Proving which of two geometries is lower: thiirane with its C1–C2 bond stretched to 1.90 Å, in STO-3G

A. Thiirane (C₂H₄S, SMILES C1CS1, with its heavy atoms numbered from the left). Its nuclei are fixed at these points, in Å:
C1 0 0.74 0.787
C2 0 −0.74 0.787
S 0 0 −0.853
H4 0.91 1.26 1.054
H5 −0.91 1.26 1.054
H6 −0.91 −1.26 1.054
H7 0.91 −1.26 1.054
We keep 18 electrons in 16 localized RHF/STO-3G orbitals, and freeze 14 core electrons. They are 9 filled and 7 empty valence. Its Hartree–Fock energy is −470.27410 hartree.

B. Thiirane (C₂H₄S, SMILES C1CS1, with its heavy atoms numbered from the left), with its C1–C2 bond stretched from 1.48 to 1.90 Å. The nuclei that differ from A's are at C2 0 −1.16 0.787; S 0 −0.21 −0.722; H4 0.934 1.144 1.126; H5 −0.934 1.144 1.126; H6 −0.934 −1.564 1.126; H7 0.934 −1.564 1.126. We keep 18 electrons in 16 localized RHF/STO-3G orbitals, and freeze 14 core electrons. They are 9 filled and 7 empty valence. Its Hartree–Fock energy is −470.20544 hartree.

Each has a Hamiltonian H in its orbitals, defined by its integrals rounded to doubles. Let E(A) and E(B) be their lowest singlet energies, in this finite basis and not the continuum. They are in millihartree, each measured from its own Hartree–Fock energy as rounded above. Hartree–Fock means the solution that our iterations reach, which need not be the lowest. Bounds are proved, rounding errors included, and other numbers are only computed. The bounds on each energy are rounded outwards, and their sums and differences come from the printed numbers. A solve can stop short of its optimum, usually by under 0.1 millihartree, so two solves of the same program can differ slightly. We want the change in total energy from A to B, with the nuclei fixed. Hartree–Fock puts it at 68.66, so it is D = 68.66 + E(B) − E(A).

To gauge the correlation, we look at some of the strongest pair excitations, which move both electrons of a filled orbital i to an empty one a. Each couples to Hartree–Fock by K = (ia|ia) and lies Δ above it, so mixing in that one alone changes the energy by Δ/2 − √(Δ²/4 + K²).
A. Pair excitations: σ(C2–S) → σ*(C2–S) has K = 146 and Δ = 1223, which give −17.2; σ(C1–H5) → σ*(C1–H5) has K = 161 and Δ = 1809, which give −14.2.
B. Pair excitations: σ(C1–C2) → σ*(C1–C2) has K = 182 and Δ = 864, which give −36.8; σ(C2–S) → σ*(C2–S) has K = 143 and Δ = 1341, which give −15.1.

A lower bound L comes from a semidefinite program that writes H − L as a sum of squares, plus terms that vanish at this electron number and spin. The P, Q and G conditions supply the squares O†O in which O is a sum of terms a_p a_q (P), of terms a†_p a†_q (Q), or of terms a†_p a_q and a constant (G). The T2′ condition supplies (C + u)†(C + u) + (C + v)(C + v)†, whose three-body parts cancel. Here C is a sum of cubic terms a†_p a_q a_r, and u and v are sums of single annihilators. We use the doublet part of T2′, in which C has spin ½ and is a sum of terms E_pq a_r, where E_pq = a†_p↑ a_q↑ + a†_p↓ a_q↓. The dual program minimizes the energy over one- and two-electron density matrices that give the vanishing terms a zero mean and no allowed square a negative one. No real state need have these relaxed density matrices. A square's mean is a quadratic form in its coefficients, so each condition says that this form's matrix has no negative eigenvalue. To write it, we normal-order the terms with respect to Hartree–Fock, and count distinct products of spin-orbital operators as orthonormal.

Upper bounds come from selected-CI trial states. For each energy we try two or more choices of orbitals and starting point, suggested by a rough solve with T2′ in full, and keep the most promising.

Errors don't cancel when we bound each energy separately: a lower bound on D needs lower bounds on the energies that it adds and upper bounds on those that it subtracts. We first compute a series of bounds on each energy, from cheap to costly. To see which of them matter for D, we then start from the cheapest and bring in the others one at a time. Each step goes where the slack is, as judged from the bounds already in use. We estimate each energy as its trial state's plus the second-order perturbation correction, and a bound's slack as its distance from that estimate. If a lower bound passes the estimate, we measure the slack from that bound instead. Where a second-order correction has too many terms to sum, we estimate it from a random sample of them. Until the sign of D is proved, we aim to prove the sign of its present estimate. A lower bound is raised by allowing T2′ on more index triples pqr, with any u and v. Occupied means filled in Hartree–Fock. We give the lowest eigenvalue of that T2′ matrix at the previous lower bound's relaxed density matrices, in thousandths. A negative eigenvalue is a violation, and any above −0.05 is shown as 0.

We start with the smallest trial states, and the lower bounds from P, Q and G alone:
energy | determinants | in | upper bound | correction | estimate | lower bound
E(A) | 3,000 | localized orbitals | −171.97 | −5.34 | −177.31 | −234.72
E(B) | 2,000 | localized orbitals | −193.86 | −7.31 | −201.17 | −260.14
So D ≥ 68.66 − 260.14 + 171.97 = −19.51 and D ≤ 68.66 − 193.86 + 234.72 = 109.52, and we estimate D ≈ 44.80.

Step 1, aiming to prove D > 0. The slack that we can reduce is 5.34 above E(A) and 58.97 below E(B).
We take the next lower bound on E(B), which allows T2′ on the 2430 triples with at least two indices occupied, where the lowest eigenvalue is −25.8. Then E(B) ≥ −218.63, which gains 41.51.
So D ≥ 68.66 − 218.63 + 171.97 = 22.00.

That proves that A lies below B. We go on to narrow the interval.

Step 2. The slack that we can reduce is 57.41 below E(A), 5.34 above E(A), 17.46 below E(B) and 7.31 above E(B).
We take the next lower bound on E(A), which allows T2′ on the 2430 triples with at least two indices occupied, where the lowest eigenvalue is −26.7. Then E(A) ≥ −190.53, which gains 44.19.
So D ≤ 68.66 − 193.86 + 190.53 = 65.33.

Step 3. The slack that we can reduce is 13.22 below E(A), 5.34 above E(A), 17.46 below E(B) and 7.31 above E(B).
We take the next lower bound on E(B), which allows T2′ on all 4096 triples, where the lowest eigenvalue is −9.8. Then E(B) ≥ −203.57, which gains 15.06.
So D ≥ 68.66 − 203.57 + 171.97 = 37.06.

Step 4. The slack that we can reduce is 13.22 below E(A), 5.34 above E(A) and 7.31 above E(B).
We take the next lower bound on E(A), which allows T2′ on all 4096 triples, where the lowest eigenvalue is −7.0. Then E(A) ≥ −179.01, which gains 11.52.
So D ≤ 68.66 − 193.86 + 179.01 = 53.81.

Step 5. The slack that we can reduce is 5.34 above E(A) and 7.31 above E(B).
We take the next trial state for E(B), of about 10,000 determinants. Then E(B) ≤ −198.91, which gains 5.05, and the correction of −2.66 makes the estimate −201.57.
So D ≤ 68.66 − 198.91 + 179.01 = 48.76.

Step 6. The slack that we can reduce is 5.34 above E(A) and 2.66 above E(B).
We take the next trial state for E(A), of about 15,000 determinants. Then E(A) ≤ −175.66, which gains 3.69, and the correction of −1.88 makes the estimate −177.54.
So D ≥ 68.66 − 203.57 + 175.66 = 40.75.

Step 7. The slack that we can reduce is 1.88 above E(A) and 2.66 above E(B).
We take the next trial state for E(B), of about 50,000 determinants. Then E(B) ≤ −200.81, which gains 1.90, and the correction of −0.78 makes the estimate −201.59.
So D ≤ 68.66 − 200.81 + 179.01 = 46.86.

Step 8. The slack that we can reduce is 1.88 above E(A) and 0.78 above E(B).
We take the next trial state for E(A), of about 150,000 determinants. Then E(A) ≤ −177.23, which gains 1.57, and the correction of −0.33 makes the estimate −177.56.
So D ≥ 68.66 − 203.57 + 177.23 = 42.32.

Step 9. The slack that we can reduce is 0.33 above E(A) and 0.78 above E(B).
We take the next trial state for E(B), of about 1 million determinants. Then E(B) ≤ −201.64, which gains 0.83, and the correction of −0.04 makes the estimate −201.68.
So D ≤ 68.66 − 201.64 + 179.01 = 46.03.

Step 10. The slack that we can reduce is 0.33 above E(A).
We take the next trial state for E(A), of about 1.5 million determinants. Then E(A) ≤ −177.55, which gains 0.32, and the correction of −0.03 makes the estimate −177.58.
So D ≥ 68.66 − 203.57 + 177.55 = 42.64.

In the end 42.64 ≤ D ≤ 46.03, which is about 26.8 to 28.9 kcal/mol. The estimated slack that remains is 3.32 in the lower bounds and 0.07 in the upper bounds.